The hyperfine ground state of an organic radical with 15 nuclei

A spin 1/2, S₁, has H = Σ A S₁·I (model values, MHz) with 6 × ¹⁴N (I = 1, A = 50), 2 × ¹H (I = 1/2, A = 30), 4 × ¹H (I = 1/2, A = 5) and 3 × ¹³C (I = 1/2, A = 2). Bound the lowest energy E₀.

Bounds are rounded outwards (lower ones down, upper ones up), term by term in the sums for δ. Errors come from the printed bounds.

E₀ is at least the sum of the minima of H's parts, and for spins a ≤ b a dot product lies between −a(b+1) and ab. Nucleus by nucleus, E₀ ≥ −6×50×(1/2)×(1 + 1) − 2×30×(1/2)×(1/2 + 1) − 4×5×(1/2)×(1/2 + 1) − 3×2×(1/2)×(1/2 + 1) = −364.5.

Call the groups' total spins S₂ to S₅. A star of bonds has no sign problem, so by Perron–Frobenius the ground state has each at its largest size, K = 6×1 = 6 for S₂, 2×1/2 = 1 for S₃, 4×1/2 = 2 for S₄ and 3×1/2 = 3/2 for S₅. Lieb–Mattis gives its total spin, S = |6 + 1 + 2 + 3/2 − 1/2| = 10. The collinear state gives E₀ ≤ −(1/2)×(50×6 + 30×1 + 5×2 + 2×3/2) = −171.5, and group by group E₀ ≥ −50×(1/2)×(6 + 1) − 30×(1/2)×(1 + 1) − 5×(1/2)×(2 + 1) − 2×(1/2)×(3/2 + 1) = −215.

Slice the couplings into nested layers, each with one coupling to a sum of spins S(…):
  20 S₁·S₂ ≥ −20×(1/2)×(6 + 1) = −70
  25 S₁·S(2,3) ≥ −25×(1/2)×(7 + 1) = −100
  3 S₁·S(2,3,4) ≥ −3×(1/2)×(9 + 1) = −15
  2 S₁·S(2,3,4,5) ≥ −2×(1/2)×(21/2 + 1) = −11.5
So E₀ ≥ −196.5.

For spin 1/2 and A > 0 the ground state has every group up and the central spin down, mixed with single flip-flops. Its energy is −ΣAK/2 − δ, where the secular equation reads δ = Σ A²K/(2ΣAK + 2δ − A). Here 2ΣAK = 686 and A²K = 50²×6 = 15000, 30²×1 = 900, 5²×2 = 50, 2²×3/2 = 6. The right side falls with δ, so upper and lower bounds alternate, starting from half the largest A:
  δ ≤ 25 gives δ ≥ 15000/686 + 900/706 + 50/731 + 6/734 ≥ 21.86 + 1.27 + 0.06 + 0.008 = 23.198
  δ ≥ 23.198 gives δ ≤ 15000/682.396 + 900/702.396 + 50/727.396 + 6/730.396 ≤ 21.99 + 1.29 + 0.07 + 0.009 = 23.359
So E₀ ≥ −(686/4 + 23.359) = −194.859, and E₀ ≤ −194.698.

From above, couple spins of sizes a and b to c (a ⊗ b → c), step by step. In a coupled state Sᵢ acts as gᵢS(X) (projection theorem), with g = 1 at first. Joining X to Y adds the energy G times the product S(X)·S(Y), where G = Σ A gᵢgⱼ over the bonds between them:
  Align S(2,3) to 7: g = 1/7 for spin 1 and 6/7 for spin 6.
  Align S(4,5) to 7/2: g = 3/7 for spin 3/2 and 4/7 for spin 2.
  S₁ with S(2,3), 1/2 ⊗ 7 → 13/2: product (48.75 − 0.75 − 56)/2 = −4, G = 50×(6/7) + 30×(1/7) = 330/7, energy −1320/7; g scales by (0.75 − 4)/48.75 = −1/15 and 16/15.
  S(1,2,3) with S(4,5), 13/2 ⊗ 7/2 → 10: product (110 − 48.75 − 15.75)/2 = 22.75, G = 5×(−1/15)×(4/7) + 2×(−1/15)×(3/7) = −26/105, energy −169/30.
So E₀ ≤ −1320/7 − 169/30 < −194.20, with S = 10.

Diagonalizing 5 states certifies −194.831 ≤ E₀ ≤ −194.830 MHz. Measured from the upper end, and relative to the 23.33 that it gains below the collinear state, the errors are 727% for nuclei, 86% for groups, 7.2% for layers, 0.12% for δ's lower bound on E₀ and 2.7% for the coupled state. At total Sᶻ = 10, ⟨Sᶻ⟩ ≈ −0.436 for S₁, 5.940 for S₂, 0.997 for S₃, 2.000 for S₄ and 1.500 for S₅, which add up to it apart from rounding.